An exciton in a square quantum well in a magnetic field

An electron and a hole with m_h/m_e = 3 lie between hard walls at z = 0 and 0.25. With p their relative momentum in the plane and r their distance, H = ½(p + A)² − 0.375∂²/∂z_e² − 0.125∂²/∂z_h² − 1/r, and A = (−y, x), in effective atomic units. In the continuum, enclose E, the lowest level with L_z = 0 that is even about the midplane, measured from 8π² + 1.

Bounds are rounded outwards (lower ones down, upper ones up), with the costs Δ rounded down, and θ and the lowest K up. Percentages come from the printed bounds, and the one after “at most” is rounded up.

With ρ the distance in the plane, 1/r ≤ 1/ρ, and dropping the diamagnetic term gives the two-dimensional level n = 1/2, E ≥ −2 − 1, the last term being B(L_z − 1)/2.

Subband n is sin(nπz/0.25). The next six pairs of electron and hole subbands of even parity, (1, 3), (2, 2), (1, 5), (2, 4), (3, 1) and (3, 3), cost 2, 3, 6, 6, 6 and 8 times 8π² more than the lowest, or at least Δ = 157, 236, 473, 473, 473 and 631. Hydrogen's ground state and the diamagnetic inequality give ⟨1/r⟩ ≤ √(2⟨K⟩) for the whole kinetic energy K. The ratio of that bound to K's excess over the threshold falls as K grows. So in the higher subbands it is greatest at their lowest K, about 238, where it's √476/157 ≤ θ = 0.14. So 0.86Δ is left after the attraction. Let V(ρ) be the elements of 1/r from the lowest subband, with V₁ the diagonal one. Keeping that subband alone, the planar well of depth V₁ bounds E from above. Completing a square with each higher subband's remaining cost gives the deeper well W = V₁ + ΣV²/(0.86Δ), which bounds it from below. The table shows three of the V. Its W sums five, unrounded, and charges the rest of the variance to the sixth Δ.
ρ | 1/ρ | V₁ | V to (1, 3) | V to (2, 2) | V to (1, 5) | variance of 1/r | W | 0.94/ρ + 0.1 + 0.5ρ²
0.01 | 100 | 32.1 | −6.7 | 13 | −0.14 | 650 | 34.1 | 94.1
0.02 | 50.0 | 24.1 | −4.2 | 7.9 | −0.13 | 180 | 24.7 | 47.1
0.03 | 33.3 | 19.7 | −2.9 | 5.4 | −0.12 | 69 | 19.9 | 31.4
0.05 | 20.0 | 14.5 | −1.6 | 2.9 | −0.099 | 17 | 14.6 | 18.9
0.09 | 11.1 | 9.51 | −0.63 | 1.1 | −0.061 | 2.2 | 9.52 | 10.5
0.1 | 10.0 | 8.75 | −0.52 | 0.92 | −0.053 | 1.5 | 8.76 | 9.51
0.3 | 3.33 | 3.26 | −0.038 | 0.065 | −0.0062 | 0.0073 | 3.26 | 3.28
0.4 | 2.50 | 2.47 | −0.017 | 0.029 | −0.0029 | 0.0015 | 2.47 | 2.53
0.8 | 1.25 | 1.25 | −0.0023 | 0.0039 | −4.1e-4 | 2.6e-5 | 1.25 | 1.60
1 | 1.00 | 0.998 | −0.0012 | 0.0020 | −2.1e-4 | 6.9e-6 | 0.998 | 1.54
The last column is proved to exceed W, so E ≥ −1 − 0.1 − 0.94²/(2·0.5²) ≥ −2.87. The mean squared separation along z is 0.0625·(1/6 − 1/π²) ≈ 0.00408, so far out V₁ ≈ 1/ρ − 0.00204/ρ³.

Fine staircases put V₁'s level between −2.3235 and −2.3198, so E ≤ −2.3198. All the V² add up to the variance of 1/r in the lowest subband, so W's sum can stop after a few terms, with the remainder charged to the next Δ:
terms | next Δ | lower | gap/binding | seconds
0 | 157 | −2.3403 | 0.88% | 0.5
1 | 236 | −2.3351 | 0.66% | 0.5
2 | 473 | −2.3315 | 0.50% | 0.6
3 | 473 | −2.3315 | 0.50% | 0.5
5 | 631 | −2.3308 | 0.47% | 0.5
So one subband misses at most 0.48% of the binding energy, which is taken at the upper bound. The staircases' own error is 34% of the last gap.

The one-subband state has ⟨ρ⟩ ≈ 0.523 and ⟨V₁⟩ ≈ 3.07, and ⟨V²⟩/Δ is 0.18/157 ≈ 0.0011 for (1, 3), 0.62/236 ≈ 0.0026 for (2, 2), 4.6e-4/473 ≈ 9.7e-7 for (1, 5), 0.061/473 ≈ 1.3e-4 for (2, 4) and 0.18/473 ≈ 3.8e-4 for (3, 1) (uncertified).

Scaling the width, with each E measured from its own subband:
width | θ | lower | upper | gap/binding
0.075 | 0.042 | −2.62803 | −2.62537 | 0.10%
0.15 | 0.083 | −2.48026 | −2.47469 | 0.23%
0.2 | 0.12 | −2.40032 | −2.39227 | 0.34%
0.25 | 0.14 | −2.3308 | −2.3198 | 0.47%
0.3 | 0.17 | −2.2694 | −2.2552 | 0.63%